A stack of five layers of electrons

Fermions with the Coulomb interaction fill parallel planes, each with density 1/(πr_s²) and a neutralizing background in that plane, with no tunnelling. In Hartree units, we bound the ground-state energy per particle, ε, for d = 20, 40 and 100.

Layer | Height z | Charge | r_s | Flavours | Principal masses
1 | 0 | −1 | 60 | 4 | 1
2 | d | −1 | 50 | 6 | 1, 5
3 | 2d | −1 | 40 | 4 | 2, 18
4 | 4d | −1 | 50 | 2 | 2
5 | 5d | −1 | 50 | 2 | 1, 2

Bounds on ε are rounded outwards (lower ones down, upper ones up). Gaps and the trial's gain come from the printed numbers.

A layer with ν flavours has kinetic energy at least t = 1/(ν m r_s²), and its Fermi sea has the exchange energy −8/(3π√ν r_s), with m the masses' geometric mean and exchange reduced by the ellipse. From above, each layer is independently a sea, a polarized sea or a crystal (a polarized determinant of Gaussians on a triangular lattice). Let x be its share of the particles.

Layer | Share x | t | Exchange | Best state | Kinetic | Potential
1 | 100/757 | 0.0000694 | −0.00707 | crystal | 0.00106 | −0.01751
2 | 144/757 | 0.0000298 | −0.00666 | crystal | 0.00108 | −0.02119
3 | 225/757 | 0.0000260 | −0.00986 | crystal | 0.000910 | −0.02666
4 | 144/757 | 0.000100 | −0.0120 | crystal | 0.000901 | −0.02119
5 | 144/757 | 0.000141 | −0.0119 | crystal | 0.00114 | −0.02101
So Σxt = 0.00007 and ε ≤ −0.0212.

From below (Onsager, Lieb–Narnhofer), smear each charge of layer i, and its background, over a ball of radius Rᵢ, and let zᵢⱼ be the layers' distances. By Newton's theorem that can only lower repulsion. The smeared energy is positive, once the self-energies 3x/(5R) are added. A sheet's potential is −2πn|z|, so unsmearing the backgrounds costs xᵢ⟨|zᵢⱼ + h − h′| − zᵢⱼ⟩/r_s,j² for each ordered pair of layers, h and h′ being heights in their balls. Within a layer that's 18xR/(35r_s²). For hollow shells 3/5 and 18/35 become 1/2 and 2/3.

d = 20 | 1 | 2 | 3 | 4 | 5
R | 40 | 34 | 34 | 38 | 40
R/r_s | 0.67 | 0.68 | 0.85 | 0.76 | 0.80
self-energy | 0.00198 | 0.00336 | 0.00525 | 0.00300 | 0.00285
own background | 0.00075 | 0.00133 | 0.00325 | 0.00149 | 0.00157
The overlap 2–3 (34 + 34 > 20) costs 0.00098, 4–5 (38 + 40 > 20) costs 0.00090, 1–2 (40 + 34 > 20) costs 0.00055, 3–4 (34 + 38 > 40) costs 0.00013 and 1–3 (40 + 34 > 40) costs 0.00011. The remaining overlaps 2–4 and 3–5 together cost less than 0.00001. So ε ≥ 0.00007 − 0.01644 − 0.00839 − 0.00268, which certifies −0.0275.

d = 40 | 1 | 2 | 3 | 4 | 5
R | 51 | 41 | 40 | 46 | 46
R/r_s | 0.85 | 0.82 | 1.0 | 0.92 | 0.92
self-energy | 0.00155 | 0.00278 | 0.00446 | 0.00248 | 0.00248
own background | 0.00096 | 0.00160 | 0.00382 | 0.00180 | 0.00180
The overlap 4–5 (46 + 46 > 40) costs 0.00032, 2–3 (41 + 40 > 40) costs 0.00026 and 1–2 (51 + 41 > 40) costs 0.00022. The remaining overlaps 1–3 and 3–4 together cost less than 0.00001. So ε ≥ 0.00007 − 0.01375 − 0.00998 − 0.00081, which certifies −0.0245.

d = 100 | 1 | 2 | 3 | 4 | 5
R | 65 | 54 | 43 | 54 | 54
R/r_s | 1.1 | 1.1 | 1.1 | 1.1 | 1.1
self-energy | 0.00122 | 0.00211 | 0.00415 | 0.00211 | 0.00211
own background | 0.00123 | 0.00211 | 0.00411 | 0.00211 | 0.00211
The overlaps 1–2 and 4–5 together cost less than 0.00001. So ε ≥ 0.00007 − 0.01170 − 0.01167 − 0.00001, which certifies −0.0234.

ε ≥ | d = 20 | d = 40 | d = 100
equal shells | −0.0289 (R = 29) | −0.0257 (R = 34) | −0.0245 (R = 41)
unequal shells | −0.0287 | −0.0256 | −0.0243
unequal balls | −0.0275 | −0.0245 | −0.0234
best gap/0.0213, the trial's gain over Σxt | 30% | 15% | 10%